The 5fδ level of BH⁵⁺ at R = 6 bohr

An electron in ℝ³ has H = −½Δ − 5/r_A − 1/r_B in atomic units, with A and B fixed 6 apart. In ξ = (r_A+r_B)/6 and η = (r_B−r_A)/6, 5fδ has axial angular momentum m = 2, one node in ξ and one node in η. We enclose the 5fδ eigenvalue E.

Bounds are rounded outwards (lower ones down, upper ones up). Gaps and percentages come from the printed numbers, unless stated otherwise.

At R = 0 the level is the 5f state of charge 6, at −18/25. 4dδ and 5fδ never cross, so at large R they end at −25/32 (n = 4 on A) and −1/2 (n = 5 on A), 5fδ with parabolic numbers n₁ = 1, n₂ = 1.

With E = −(1/18)p², 2r_Ar_B(H−E) splits into
X = −∂(ξ²−1)∂ + 4/(ξ²−1) + p²(ξ²−1) − 36ξ on ξ > 1 and Y = −∂(1−η²)∂ + 4/(1−η²) + p²(1−η²) − 24η on |η| < 1.
Let α be X's second eigenvalue, and β Y's second. Both grow with p, and they cancel at the p of 5fδ. So any p and λ with α ≥ λ ≥ −β prove E ≥ −(1/18)p², and the reverse inequalities prove the reverse.

For a lower bound take p = 3.4 and λ = −17.4, and put ν = 36/2p = 90/17 and x = 6.8(ξ−1). Expand in Laguerre functions, f = x e^(−x/2) Σ cₖLₖ⁽²⁾(x), whose squared norms go as the binomials C(k+2,2). X is the diagonal 13.6(k+3/2) − ν(ν−1) − 36, plus D†D with D = x d/dx + x/2 − 73/17, minus 13.6/(x+13.6). D†D is a sum of squares that link neighbouring k. The last term is −1 plus more squares, since f²x/(x+13.6) is the minimum of (f−d)² + xd²/13.6 over a second series d with coefficients dₖ. Dropping the squares that reach k ≥ 3 can only lower X + 17.4. It leaves a diagonal tail ≥ 18.8 and this form, exact in the proof and rounded here:
−21.93c₀² − 25.00c₁² + 31.60c₂² + (3.294c₀ + 3c₁)² + 3(2.294c₁ + 4c₂)² + (c₀ − d₀)² + 3(c₁ − d₁)² + 6(c₂ − d₂)² + 0.2206(d₀ − d₁)² + 0.8824(d₁ − d₂)².
Gaussian elimination, here and below on the exact form, gives the pivots 1.22 (d₀), −10.9 (c₀), 4.07 (d₁), 9.28 (c₁), 6.64 (d₂), 1.61 (c₂). Each negative one counts an eigenvalue under λ, and with one negative pivot, α ≥ −17.4.

On series Σ (2l+1)uₗPₗ⁽²⁾(η) of associated Legendre functions, Y − 17.4 has the form Σ C(l+2,4)[(2l+1)(l²+l−41.4)uₗ² + 24(l+3)(uₗ−uₗ₊₁)² + 11.56(l+3)(l+4)(uₗ−uₗ₊₂)²/(2l+3)]. Dropping the squares that reach l ≥ 9 leaves a tail ≥ 48.6 and this symmetric 7×7 band matrix:
l | diagonal | to l+1 | to l+2 | pivot
2 | −7.457 | −120 | −49.54 | −7.46
3 | 80.73 | −720 | −269.7 | 2012
4 | 1283 | −2520 | −882.8 | 1609
5 | 7362 | −6720 | −2241 | 3412
6 | 28124 | −15120 | −4855 | 8428
7 | 75195 | −30240 | – | 24167
8 | 144337 | – | – | 68504
With one negative pivot, β ≥ 17.4 and E ≥ −(1/18)(3.4)² ≥ −0.643.

For an upper bound keep every square, but set the coefficients with k ≥ 3 or l ≥ 9 to zero, which can only raise α and β. At p = 3.37, λ = −17.5 and ν = 1800/337, X + 17.5 gives
−22.47c₀² − 26.96c₁² + 26.95c₂² + (3.341c₀ + 3c₁)² + 3(2.341c₁ + 4c₂)² + 6(1.341c₂)² + (c₀ − d₀)² + 3(c₁ − d₁)² + 6(c₂ − d₂)² + 0.2226(d₀ − d₁)² + 0.8902(d₁ − d₂)² + 2.226d₂²,
with pivots 1.22 (d₀), −11.1 (c₀), 4.08 (d₁), 8.06 (c₁), 8.86 (d₂), −7.65 (c₂), so α < −17.5. Y − 17.5 gives Σ C(l+2,4)[(2l+1)(l²+l−41.5)uₗ² + 24(l+3)(uₗ−uₗ₊₁)² + 11.3569(l+3)(l+4)(uₗ−uₗ₊₂)²/(2l+3)]:
l | diagonal | to l+1 | to l+2 | pivot
2 | −8.828 | −120 | −48.67 | −8.83
3 | 72.49 | −720 | −265.0 | 1704
4 | 1253 | −2520 | −867.3 | 1520
5 | 7279 | −6720 | −2201 | 3029
6 | 27932 | −15120 | −4770 | 5438
7 | 84226 | −30240 | – | 1128
8 | 215904 | – | – | −1.89×10⁶
With 2 negative pivots, β < 17.5 and E < −0.630.

Keeping N Laguerre and L Legendre terms, and tuning p, gives these bounds on E. The spreads are the distances between the two bounds on α, and on β, at the true p.
N | L | α spread | β spread | lower | upper | gap/(−E) | time
0 | 0 | – | – | −1.75 | none | – | 6 ms
3 | 3 | 0.3 | 16 | −0.919 | −0.567 | 55% | 7 ms
3 | 5 | 0.3 | 4 | −0.706 | −0.628 | 12% | 8 ms
3 | 7 | 0.3 | 0.09 | −0.6399 | −0.6342 | 0.90% | 8 ms
4 | 9 | 0.0003 | 0.0004 | −0.635992 | −0.635979 | 0.0020% | 8 ms
5 | 11 | 1×10⁻⁶ | 8×10⁻⁷ | −0.635981807 | −0.635981775 | 5.0×10⁻⁶% | 8 ms
The first row, with no squares, solves 10p + 18/p − 324/p² = 49. With long cuts but one whole group of squares omitted, the bound is −1.11 without 24(1−η) (75% too low), −0.834 without p²(1−η²) (31% too low), −0.752 without D†D (18% too low) and −0.6401 without the differences of the dₖ (0.65% too low).

Uncertified, the eigenfunctions of X and Y for 5fδ have ⟨ξ⟩ = 1.830, ⟨ξ²⟩ = 3.754, ⟨η⟩ = 0.343 and ⟨η²⟩ = 0.263. So ⟨1/r_A⟩ = (1/3)(1.830 + 0.343)/(3.754 − 0.263) = 0.207, ⟨1/r_B⟩ = (1/3)(1.830 − 0.343)/(3.754 − 0.263) = 0.142. Their unrounded values give ⟨−½Δ⟩ = 0.543 and, by the virial theorem, dE/dR = 0.015.

Changing the number of ξ nodes from 1, cuts that reach a gap of 0.01% before rounding give:
level | ξ, η nodes | p | N | L | E
4fδ | 0, 1 | 4.2 | 3 | 9 | [−0.96180, −0.96172]
5fδ | 1, 1 | 3.4 | 4 | 9 | [−0.63600, −0.63597]
6fδ | 2, 1 | 2.8 | 5 | 8 | [−0.45126, −0.45122]
7fδ | 3, 1 | 2.5 | 6 | 8 | [−0.33656, −0.33653]
8fδ | 4, 1 | 2.2 | 9 | 8 | [−0.26057, −0.26056]
Written as −36/(2(n−δ)²), their midpoints have the quantum defects δ ≈ −0.326, −0.320, −0.316, −0.313 and −0.311.